16 spin-½ electrons on Haldane's sphere at 2l = 11 with Coulomb repulsion in graphene's n = 1 level, total spin 3

N = 16 spin-½ electrons share the 12 orbitals of one Landau level on a sphere, a finite shell with l = 11/2. That is the value 2l = (3/4) N − 1 of the singlet ν = 4/3 state. With n_m the number of pairs of angular momentum 2l − m (spin triplets for odd m, singlets otherwise), and Haldane's pseudopotentials V_m as coefficients,
H = 0.8111 n₀ + 0.5896 n₁ + 0.4646 n₂ + 0.3697 n₃ + 0.3252 n₄ + 0.2977 n₅ + 0.2791 n₆ + 0.2661 n₇ + 0.2569 n₈ + 0.2506 n₉ + 0.2466 n₁₀ + 0.2447 n₁₁.
These are the rounded values for 1/r (in units of e²/εℓ) in graphene's n = 1 level (equal parts of n = 0 and n = 1), with r the chord in magnetic lengths ℓ and radius √5. There is no neutralizing background. Bound the lowest energy E with total spin S = 3.

Bounds are rounded outwards (lower ones down, upper ones up), and the certificate's constant down. Gaps come from the printed numbers.

The 12 numbers n_m ≥ 0 sum to 120, of which S(S + 1)/2 + 3N(N − 2)/8 = 90 are triplets. Spread evenly over the pair states they give 50.643, the mean energy of all 9,009 states with S = S_z = 3. The best S = 3 vector in 520 occupation states (0.3 s) gives E ≤ 49.802. Gaps to the upper bound are given as shares of the 0.841 gained below that mean.

Minimizing ⟨H⟩ over mean n_m, under conditions that every state obeys, bounds E from below. The rank-k density multipole has the square G_k = 16 + 2 Σ R_k(m) n_m ≥ 0, where the 6j symbol in R_k(m) = 12(−1)^m{11/2 11/2 11−m; 11/2 11/2 k} makes it a polynomial in x = (11 − m)(12 − m)/71.5 − 1: R₁ = x, R₂ = (429 x² + 6 x − 143)/280. The spin density gives G′_k = 48 + 2 (Σ_triplet − 3 Σ_singlet) R_k n_m ≥ 0. The eight holes form h_m = n_m − (1/3) w_m ≥ 0 pairs in a channel of w_m states, so n₀ ≥ 23/3, n₁ ≥ 21, n₂ ≥ 19/3 and so on.
With G₁ alone, the minimum 42.664 has n₃ ≈ 84.93, n₄ = 30 and n₅ = 76/15, where R₁ ≈ 0.007, −0.217, −0.413 and G₁ = 0.
With G₁ and G₂ alone, the minimum 48.290 has n₁ ≈ 31.67, n₂ ≈ 3.01, n₃ ≈ 58.33 and n₁₀ ≈ 26.99, where R₂ ≈ −0.055, −0.403, −0.510, 0.916 and G₁ = G₂ = 0.
With G₁, …, G₃ alone, the minimum 49.378 has n₀ ≈ 18.07, n₁ ≈ 1.24, n₃ ≈ 72.88, n₈ ≈ 11.93 and n₉ ≈ 15.88, where R₃ ≈ 0.363, −0.429, −0.049, −0.167, −0.532 and G₁ = G₂ = G₃ = 0.
With G₁, …, G₆ alone, the minimum 49.406 has n₀ ≈ 18.80, n₃ ≈ 72.42, n₆ ≈ 3.41, n₇ ≈ 9.69, n₁₀ ≈ 7.78 and n₁₁ ≈ 7.89, where R₆ ≈ 0.025, −0.275, 0.340, −0.087, 0.413, 1.000 and G₁ = G₂ = G₃ = G₆ = 0.
Each row gives the bound, and the multipole that its minimum violates most (relative to its constant term), both from unrounded n_m.
conditions | E ≥ | gap | worst multipole | time
G_k, k ≤ 1 | 42.664 | 849% | G₂ = −100 | <1 ms
G_k, k ≤ 2 | 48.290 | 180% | G₃ = −64 | 1 ms
G_k, k ≤ 3 | 49.378 | 50% | G₆ = −43 | 2 ms
G_k, k ≤ 4 | 49.378 | 50% | G₆ = −43 | 2 ms
G_k, k ≤ 5 | 49.378 | 50% | G₆ = −43 | 2 ms
G_k, k ≤ 6 | 49.406 | 47% | G₇ = −67 | 3 ms
G_k, k ≤ 8 | 49.542 | 31% | G₉ = −21 | 3 ms
G_k, k ≤ 10 | 49.549 | 30% | G′₂ = −31 | 4 ms
all G_k, G′_k | 49.550 | 30% | all ≥ 0 | 9 ms
+ holes | 49.568 | 28% | all ≥ 0 | 10 ms
Onsager's choice, subtracting the potential's own multipole expansion, gives 49.544 (gap 31%).

A rounded certificate for the full linear program subtracts
0.15569 G₁ + 0.07193 G₂ + 0.01753 G₃ + 0.00205 G₆ + 0.00209 G₇ + 0.00077 G₈ + 0.00197 h₀ + 0.00719 h₂ + 0.00075 h₆ + 0.00063 h₇ − 0.00005 (triplets − 90)
from H, leaving the constant −3.936400 and pair energies ≥ 0.445860. So E ≥ 120·0.445860 − 3.936400 ≥ 49.566. The best trial state's excess of 0.236 over that sits, by unrounded values, in G₂ (41%), G₃ (39%), h₂ (7%), G₆ (5%) and G₇ (5%), with the other 3% in smaller terms. The unrounded certificate, which isn't printed, proves the stronger 49.568.

For cubic O, O†O + OO† has no three-body part, so it constrains the n_m too. Its positivity for O = a†a†a† (T1: 28 blocks up to 4×4, 40 ms) leaves the bound as it is. Adding O = a†a†a (T2: 33 blocks up to 12×12, 0.1 s) gives 49.673 (gap 15%). In all, 49.673 ≤ E ≤ 49.802, with the lower bound from the run with T2, whose own certificate isn't printed.

The mean n_m for m ≤ 9 at each optimum, and the structure factor from all the unrounded n_m (uncertified):
m | x | spread evenly | linear program | + T1, T2 | best trial
0 | 0.85 | 8.85 | 7.67 | 7.67 | 7.69
1 | 0.54 | 28.64 | 25.94 | 26.24 | 27.14
2 | 0.26 | 7.31 | 6.33 | 7.98 | 8.51
3 | 0.01 | 23.18 | 30.14 | 26.43 | 22.87
4 | −0.22 | 5.77 | 5.89 | 6.04 | 6.32
5 | −0.41 | 17.73 | 16.34 | 17.16 | 18.86
6 | −0.58 | 4.23 | 3.67 | 4.05 | 4.10
7 | −0.72 | 12.27 | 9.00 | 11.41 | 12.69
8 | −0.83 | 2.69 | 4.26 | 2.83 | 2.38
9 | −0.92 | 6.82 | 6.89 | 7.14 | 7.00
G_k/16 for k = 1, …, 11, linear program: 0, 0, 0, 1.06, 0.32, 0, 0, 0, 0.18, 0.51, 0.47.
+ T1, T2: 0.00, 0.03, 0.15, 0.68, 0.38, 0.24, 0.15, 0.19, 0.25, 0.34, 0.26.
Best trial: 0.00, 0.08, 0.32, 0.32, 0.31, 0.38, 0.36, 0.30, 0.23, 0.22, 0.20.

The same conditions, spin by spin:
S | E ≥ | E ≤
0 | 49.687 | 49.761
1 | 49.685 | 49.773
2 | 49.680 | 49.789
3 | 49.673 | 49.802
4 | 49.679 | 49.810
No spin is excluded for the ground state. A Zeeman term −B S_z forces S = 4 when B > 0.137.